An electron and a repulsive charge in a three-quarter ball with a harmonic potential and a Robin wall: Temple and Lehmann bounds

In effective atomic units, H = −½∇² + 1/r + 0.0002r² acts in the 3D continuum region r < 8, 0 < φ < 3π/2, with ∂ψ/∂r = −½ψ at r = 8 and ψ = 0 on the flat part of the boundary. The wave function is regular at r = 0. Enclose E, the second level with the angular factor (sin θ)^(2/3) sin(2φ/3). Levels are counted within that sector.

Bounds, including intermediate ones, are rounded outwards (lower ones down, upper ones up). Gaps and percentages come from the printed numbers.

If E < ρ ≤ E₃, the third level, then (H − E)(H − ρ) ≥ 0. That gives Temple's E ≥ ⟨H⟩ − variance/(ρ − ⟨H⟩) whenever ⟨H⟩ < ρ. Since 1/r + 0.0002r² ≥ 0.1378, and the third level without it is at least 0.6553, E₃ ≥ 0.7931. Rounding down, take ρ = 0.79.

The angular factor is an eigenfunction of the angular Laplacian with eigenvalue −10/9. Put r = 8x and write the radial function as r^(2/3) f(x). On 0 < x < 1,
  Hf = [−1875x f″ − 6250f′ + (30000 + 3072x³)f]/(240000x).
The measure is x^(10/3) dx, and f needs f′(1) = −(14/3)f(1). The first four basis functions are
  f₁ = 17 − 14x,  Hf₁ = (239/96)/x − 7/4 + (136/625)x² − (112/625)x³
  f₂ = 20x − 17x²,  Hf₂ = −(25/48)/x + 701/192 − (17/8)x + (32/125)x³ − (136/625)x⁴
  f₃ = 23x² − 20x³,  Hf₃ = −299/192 + (43/8)x − (5/2)x² + (184/625)x⁴ − (32/125)x⁵
  f₄ = 26x³ − 23x⁴,  Hf₄ = −(13/4)x + (749/96)x² − (23/8)x³ + (208/625)x⁵ − (184/625)x⁶
i, j | ⟨fᵢ, fⱼ⟩ | ⟨fᵢ, Hfⱼ⟩ | ⟨Hfᵢ, Hfⱼ⟩
1, 1 | 8289/988 | ≈2.43627500 | ≈0.776939009
1, 2 | 5319/836 | ≈1.73557671 | ≈0.470655294
2, 2 | 26703/5225 | ≈1.40297759 | ≈0.387789552
1, 3 | 5292/1045 | ≈1.33147913 | ≈0.335136880
2, 3 | 8154/1925 | ≈1.17056784 | ≈0.329215185
3, 3 | 19629/5425 | ≈1.03818259 | ≈0.316025366
1, 4 | 459/110 | ≈1.07222686 | ≈0.260187249
2, 4 | 7803/2170 | ≈1.00089346 | ≈0.287866073
3, 4 | 23193/7378 | ≈0.929809226 | ≈0.302362015
4, 4 | 54243/19499 | ≈0.863891689 | ≈0.310037790

The 2×2 secular equation ε² − 0.891721ε + 0.169384 ≈ 0 has roots 0.27438 and 0.61735 (rounded up), so E ≤ 0.61735. Lehmann's vector, which maximizes the Temple bound, is near
  f = 5f₁ − 6f₂ = 85 − 190x + 102x²,
  Hf = (1495/96)/x − 981/32 + (51/4)x + (136/125)x² − (304/125)x³ + (816/625)x⁴,
with ⟨H⟩ ≈ 0.608 and variance 0.06016. Subtracting 0.06016/0.182 ≈ 0.331 gives E ≥ 0.277.
The 3×3 secular equation ε³ − 1.966846ε² + 1.104172ε − 0.1754805 ≈ 0 has roots 0.27412, 0.57039 and 1.1224 (rounded up), so E ≤ 0.57039. Lehmann's vector is near
  f = f₁ + 7f₂ − 10f₃ = 17 + 126x − 349x² + 200x³,
  Hf = −(37/32)/x + 7561/192 − (549/8)x + (15761/625)x² + (1008/625)x³ − (2792/625)x⁴ + (64/25)x⁵,
with ⟨H⟩ ≈ 0.5704 and variance 0.01063. Subtracting 0.01063/0.2196 ≈ 0.0484 gives E ≥ 0.5220.
The 4×4 secular equation ε⁴ − 3.722354ε³ + 4.475282ε² − 2.041053ε + 0.2941660 ≈ 0 has roots 0.27391, 0.56428, 1.0222 and 1.8621 (rounded up), so E ≤ 0.56428. Lehmann's vector is near
  f = f₁ + 16f₂ − 31f₃ + 12f₄ = 17 + 306x − 985x² + 932x³ − 276x⁴,
  Hf = −(187/32)/x + 20149/192 − (1917/8)x + (856713/5000)x² − (38229/1250)x³ − (1576/125)x⁴ + (7456/625)x⁵ − (2208/625)x⁶,
with ⟨H⟩ ≈ 0.5678 and variance 0.004306. Subtracting 0.004306/0.2222 ≈ 0.0194 gives E ≥ 0.5484.

More polynomials close the gap, which is given relative to Δ = E₃ − E ≈ 0.416:
functions | Ritz upper | Temple with Ritz's vector | Lehmann lower | gap/Δ | seconds
2 | 0.62 | 0.27 | 0.27 | 0.84 | 0.002
3 | 0.571 | 0.521 | 0.522 | 0.12 | 0.003
4 | 0.565 | 0.538 | 0.549 | 0.038 | 0.004
5 | 0.56215 | 0.56121 | 0.56149 | 0.0016 | 0.006
7 | 0.5620872 | 0.5620831 | 0.5620844 | 6.7e-6 | 0.009
9 | 0.5620870720 | 0.5620870643 | 0.5620870675 | 1.1e-8 | 0.01

The lower bound that each floor gives, with four functions (the last is min Hψ/ψ for a polynomial with two nodes):
floor | ρ | Lehmann
potential's minimum | 0.7931 | 0.5498
local energy | 0.978 | 0.5588
At ρ = 0.79, raising the lower bound from 0.549 to 0.5620870675 closes 82% of the 4-function gap.

Local-energy bounds on the same level as the outer wall moves:
outer wall's r | lower | upper
5.6 | 0.95173 | 0.95174
7.2 | 0.65445 | 0.65446
8 | 0.56208 | 0.56209
10.4 | 0.39068 | 0.39069